Temple's bound for H₄³⁺ as a fork

Nucleus 1 (charge 1) is at (0,0,0); nuclei 2,3 (charge 1) are at height z = 2.4, 1 from the z axis, at azimuths 0° and 180°; nucleus 4 (charge 1) is at (0,0,−2). They are held fixed. An electron in ℝ³, at distances r₁, …, r₄ from them, has H = −½Δ − 1/r₁ − 1/r₂ − 1/r₃ − 1/r₄ in atomic units. We enclose its ground energy E from a trial function's mean ⟨H⟩ and variance σ².

Bounds are rounded outwards (lower ones down, upper ones up), and gaps come from the printed numbers. Each basis's ⟨H⟩ and Eckart's numerator are rounded up, and ρ and Eckart's denominator down.

The point group C₂v makes the sites within {2,3} equivalent. The distances, which the sums use unrounded, are
site | to 1 | to 2 | to 3 | to 4 | others' charge/distance, summed | ⟨H⟩ in its 1s orbital
1 | 0 | 2.6 | 2.6 | 2 | 1.27 | −1.73
2 | 2.6 | 0 | 2 | 4.51 | 1.11 | −1.57
4 | 2 | 4.51 | 4.51 | 0 | 0.943 | −1.42

The ground state has no node, so the group leaves it unchanged, and all trial functions below are invariant too. If ρ is at most the next level of that symmetry, then ⟨(H−E)(H−ρ)⟩ ≥ 0, so E ≥ ⟨H⟩ − σ²/(ρ − ⟨H⟩) once ⟨H⟩ < ρ. Birman–Schwinger with N Sturmian shells on each of the 4 sites and a bounded tail certifies these floors under the first three such levels:
N | lowest | second | third | time
2 | −2.21 | −2.12 | −1.91 | 40 ms
4 | −1.90 | −1.67 | −1.34 | 30 ms
6 | −1.87 | −1.61 | −1.23 | 50 ms
8 | −1.86 | −1.60 | −1.21 | 0.1 s
12 | −1.86 | −1.60 | −1.19 | 1.3 s
15 | −1.852 | −1.590 | −1.187 | 6.4 s
So take ρ = −1.59.

As a first trial function u, add up
2e^(−0.12r₁²) + 10e^(−0.6r₁²) + 5e^(−4r₁²);
6e^(−0.6rᵢ²) + 3e^(−4rᵢ²) for i = 2,3;
−e^(−0.12r₄²) + 2e^(−0.6r₄²) + 2e^(−4r₄²).
With T = −½Δ and V = T − H, normalized u has ⟨T⟩ = 0.596, ⟨V⟩ = 2.416, ‖Tu‖² = 1.175, 2⟨Tu,Vu⟩ = 4.487 and ⟨V²⟩ = 6.962. So ⟨H⟩ is in [−1.820, −1.819] and σ² = ‖Hu‖² − ⟨H⟩² ≈ 1.175 − 4.487 + 6.962 − 3.312, from unrounded integrals, is at most 0.338, which gives E ≥ −1.820 − 0.338/0.229 ≥ −3.30.

Now give each site Gaussians with exponents 0.03×2.5ʲ, j = 0–31 for s, 1–10 for p, 1–6 for d and 2–4 for f, and keep their combinations of that symmetry; the interval integrals take 8.9 s. Temple uses the Ritz vector, and Lehmann's bound is Temple's maximized over the basis, which grows in j or in angular momentum, whichever gives the smaller σ². The split is the percentage of σ² within 0.1 of a site, from 0.1 to 1, and beyond 1 (uncertified).
basis | size | ⟨H⟩ | σ² ≤ | split | Temple | Lehmann | its gap/(−E)
s, j≤3 | 12 | −1.791 | 0.405 | 35/53/12 | −3.81 | −3.65 | 100%
s, j≤6 | 21 | −1.833 | 0.250 | 76/17/7 | −2.87 | −2.73 | 48%
s, j≤10 | 33 | −1.834 | 0.0740 | 58/18/24 | −2.14 | −2.11 | 15%
s, j≤15 | 48 | −1.834 | 0.0357 | 14/37/49 | −1.99 | −1.95 | 6.3%
sp, j≤15 | 88 | −1.8498 | 0.00761 | 57/17/26 | −1.880 | −1.878 | 1.5%
sp, j≤20 | 103 | −1.8498 | 0.00376 | 12/34/54 | −1.865 | −1.864 | 0.77%
spd, j≤20 | 145 | −1.85060 | 0.000574 | 77/10/13 | −1.8529 | −1.8527 | 0.11%
spd, j≤25 | 160 | −1.850604 | 0.000186 | 28/30/42 | −1.85132 | −1.85115 | 0.030%
spdf, j≤25 | 184 | −1.850615 | 8.57×10⁻⁵ | 59/22/19 | −1.85095 | −1.85088 | 0.014%
spdf, j≤31 | 202 | −1.850615 | 4.39×10⁻⁵ | 20/43/37 | −1.85079 | −1.85072 | 0.0057%
In the last row Temple's bound is 4.39×10⁻⁵/0.261 ≈ 0.00017 under ⟨H⟩, and beats the Sturmian floor −1.852.

Raising the top exponent from 7.3 to 286 divides σ² by 3.4 and lifts Temple's bound by 0.73, while the unrounded ⟨H⟩ moves by 0.001. A missing cusp costs variance in proportion to (charge × ψ)² at the site. The best ψ has |ψ| = 0.44 at {1}, |ψ| = 0.30 at {2,3} and |ψ| = 0.15 at {4}, which, counting every site, predicts shares of 49%, 45% and 6%; within 0.1 of the sites, the row spd, j≤20 has 48%, 47% and 5% (rounded to total 100%).

Leaving out some of the 202 functions moves the two unrounded bounds as follows:
left out | ⟨H⟩ rises by | Lehmann falls by
j>10 | 5.4×10⁻⁶ | 0.15
exponents up to 0.075 | 2.4×10⁻⁶ | 1.5×10⁻⁵
p | 0.0016 | 0.014
d | 0.00032 | 0.0059
f | 1.1×10⁻⁵ | 0.00027
those on {1} | 0.028 | 0.019
those on {2,3} | 0.031 | 0.011
those on {4} | 0.0023 | 0.00096

The second level's floor from N = 2, −2.12, is under E itself and can't serve as ρ. With ρ = −1.67 from N = 4, Temple's last gap would be 0.00024 in place of 0.00017. Lehmann's method with two levels under ρ = −1.19 gives E ≥ −1.85066. Its floor for the second level of this symmetry, with the second Ritz value, puts that level in [−1.587452, −1.587411], which is [0.263163, 0.263249] above E. By Eckart's inequality, at most (⟨H⟩ − E)/(ρ − E) ≤ 4.5×10⁻⁵/0.260 ≤ 0.00018 of the last Ritz vector's squared norm lies outside the true state. Altogether −1.85066 ≤ E ≤ −1.850615.